Ground state of a quantum graph with one independent loop and five Dirichlet ends

The wires are AB, BC, BE, CD, CF, DG, EK, GH, GI, IJ, IL, JK, KM, MN, BO, DO, EO, JO, MO of length 1. On each, the Hamiltonian is −d²/dx². At an end marked O, ψ = 0. At the vertices A to N, ψ is continuous and its outgoing slopes add up to zero. Bound the lowest level λ₁.

Bounds are rounded outwards (lower ones down, upper ones up), and the tabulated energies are rounded up. Gaps come from the printed bounds.

The total length is 19, and cutting AB, CF, GH, IL or MN would isolate a part from O, so rearrangement onto an interval with one free end gives λ₁ ≥ π²/1444 ≥ 0.00683.

The torsion function w solves −w″ = 1. Its vertex values, named after the vertices, obey Σ(own − neighbour's)/ℓ = Σℓ/2, summed over a vertex's wires, of lengths ℓ:

2A − 2B = 1
−A + 4B − C − E = 2
−2B + 6C − 2D − 2F = 3
−2C + 6D − 2G = 3
−2B + 6E − 2K = 3
−2C + 2F = 1
−2D + 6G − 2H − 2I = 3
−2G + 2H = 1
−2G + 6I − 2J − 2L = 3
−2I + 6J − 2K = 3
−2E − 2J + 6K − 2M = 3
−2I + 2L = 1
−2K + 6M − 2N = 3
−2M + 2N = 1

So (A, B, C, D, E, F, G, H, I, J, K, L, M, N) = (275, 239, 336, 289, 201, 372, 423, 459, 413, 259, 256, 449, 200, 236)/72.

wire | ℓ | w, with x from the first end | maximum | ∫w | ∫w²
AB | 1 | 275/72 − x²/2 | 3.819 at A | 3.653 | 13.37
BC | 1 | 239/72 + 133x/72 − x²/2 | 14/3 at C | 4.076 | 16.77
BE | 1 | 239/72 − x/36 − x²/2 | 3.319 at B | 113/36 | 9.88
CD | 1 | 14/3 − 11x/72 − x²/2 | 14/3 at C | 4.424 | 19.61
CF | 1 | 14/3 + x − x²/2 | 31/6 at F | 5 | 25.02
DG | 1 | 289/72 + 85x/36 − x²/2 | 47/8 at G | 181/36 | 25.57
EK | 1 | 67/24 + 91x/72 − x²/2 | 32/9 at K | 3.257 | 10.66
GH | 1 | 47/8 + x − x²/2 | 51/8 at H | 149/24 | 38.57
GI | 1 | 47/8 + 13x/36 − x²/2 | 5.940 at x = 13/36 | 53/9 | 34.68
IJ | 1 | 413/72 − 59x/36 − x²/2 | 5.736 at I | 19/4 | 22.95
IL | 1 | 413/72 + x − x²/2 | 6.236 at L | 6.069 | 36.86
JK | 1 | 259/72 + 11x/24 − x²/2 | 3.702 at x = 11/24 | 3.660 | 13.40
KM | 1 | 32/9 − 5x/18 − x²/2 | 32/9 at K | 13/4 | 10.61
MN | 1 | 25/9 + x − x²/2 | 59/18 at N | 28/9 | 9.70
BO | 1 | 239/72 − 203x/72 − x²/2 | 3.319 at B | 1.743 | 3.96
DO | 1 | 289/72 − 253x/72 − x²/2 | 4.014 at D | 2.090 | 5.71
EO | 1 | 67/24 − 55x/24 − x²/2 | 67/24 at E | 71/48 | 2.84
JO | 1 | 259/72 − 223x/72 − x²/2 | 3.597 at J | 1.882 | 4.62
MO | 1 | 25/9 − 41x/18 − x²/2 | 25/9 at M | 53/36 | 2.81

For a positive function, the least value of −w″/w is a lower bound (Barta), so λ₁ ≥ 1/max w ≥ 0.1568. As a trial state, w gives λ₁ ≤ ∫w/∫w² ≈ 70.18/307.6, at most 0.2282.

A bound on λ₂ comes from the trace of the Green function. Between vertices it is the inverse R of the conductance matrix, and 504R has the lower triangle

A: 763
B: 259 259
C: 168 168 432
D: 77 77 192 307
E: 105 105 72 39 243
F: 168 168 432 192 72 936
G: 63 63 144 225 45 144 531
H: 63 63 144 225 45 144 531 1035
I: 49 49 96 143 51 96 333 333 523
J: 35 35 48 61 57 48 135 135 209 283
K: 56 56 48 40 120 48 72 72 104 136 304
L: 49 49 96 143 51 96 333 333 523 209 104 1027
M: 28 28 24 20 60 24 36 36 52 68 152 52 328
N: 28 28 24 20 60 24 36 36 52 68 152 52 328 832

Setting ψ = 0 at all vertices lowers no level, and reduces Σ1/λₙ by T = Σℓ(Rᵤᵤ + Rᵤᵥ + Rᵥᵥ)/3 = (1281 + 859 + 607 + 931 + 1800 + 1063 + 667 + 2097 + 1387 + 1015 + 2073 + 723 + 784 + 1488 + 259 + 307 + 243 + 283 + 328)/1512 = 6065/504. It leaves the lowest levels π² and π². So 1/λ₁ ≤ T + 1/π², or λ₁ ≥ 0.08240, and 1/λ₂ ≤ T + 2/π² − 1/0.2282, or λ₂ ≥ 0.127. That fails to clear 0.2282.

Grounding one more vertex (ψ = 0 there) gives a lowest level of at most λ₂. The new torsion function peaks at 6.060 for A, 5.608 for B, 5.199 for C, 4.366 for D, 5.858 for E, 5.706 for F, 3.573 for G, 4.280 for H, 4.114 for I, 4.659 for J, 5.533 for K, 4.584 for L, 6.070 for M and 6.233 for N. With G grounded it has A = 1658/531, B = 2785/1062, C = 544/177, D = 1619/1062, E = 406/177, F = 1265/354, H = 1/2, I = 2179/1062, J = 1117/531, K = 1465/531, L = 1355/531, M = 2527/1062, N = 1529/531 and peaks at F, so Barta gives λ₂ ≥ 0.279.

With more digits, the energy of w is 70.181/307.57 ≈ 0.22818, and its variance is 19/307.57 − 0.22818² ≈ 0.00971. Temple's bound is 0.22818 − 0.00971/(0.279 − 0.22818), so λ₁ ≥ 0.0371, no better than Barta's 0.1568. Each further step solves −v″ = w and replaces w by v. The table gives its energy and variance, and Temple's bound both with λ₂ ≥ 0.279 and with λ₂ ≥ 0.478, which an exact count of levels proves.

step | upper | variance | lower, with 0.279 | with 0.478 | smaller gap/upper | time so far
1 | 0.22818 | 0.00971 | 0.0371 | 0.1893 | 17% | <1 ms
2 | 0.21784 | 0.000619 | 0.2077 | 0.2154 | 1.1% | 3 ms
3 | 0.21620 | 0.000103 | 0.21455 | 0.21580 | 0.19% | 5 ms
4 | 0.2159183 | 1.793×10⁻⁵ | 0.215634 | 0.215849 | 0.032% | 9 ms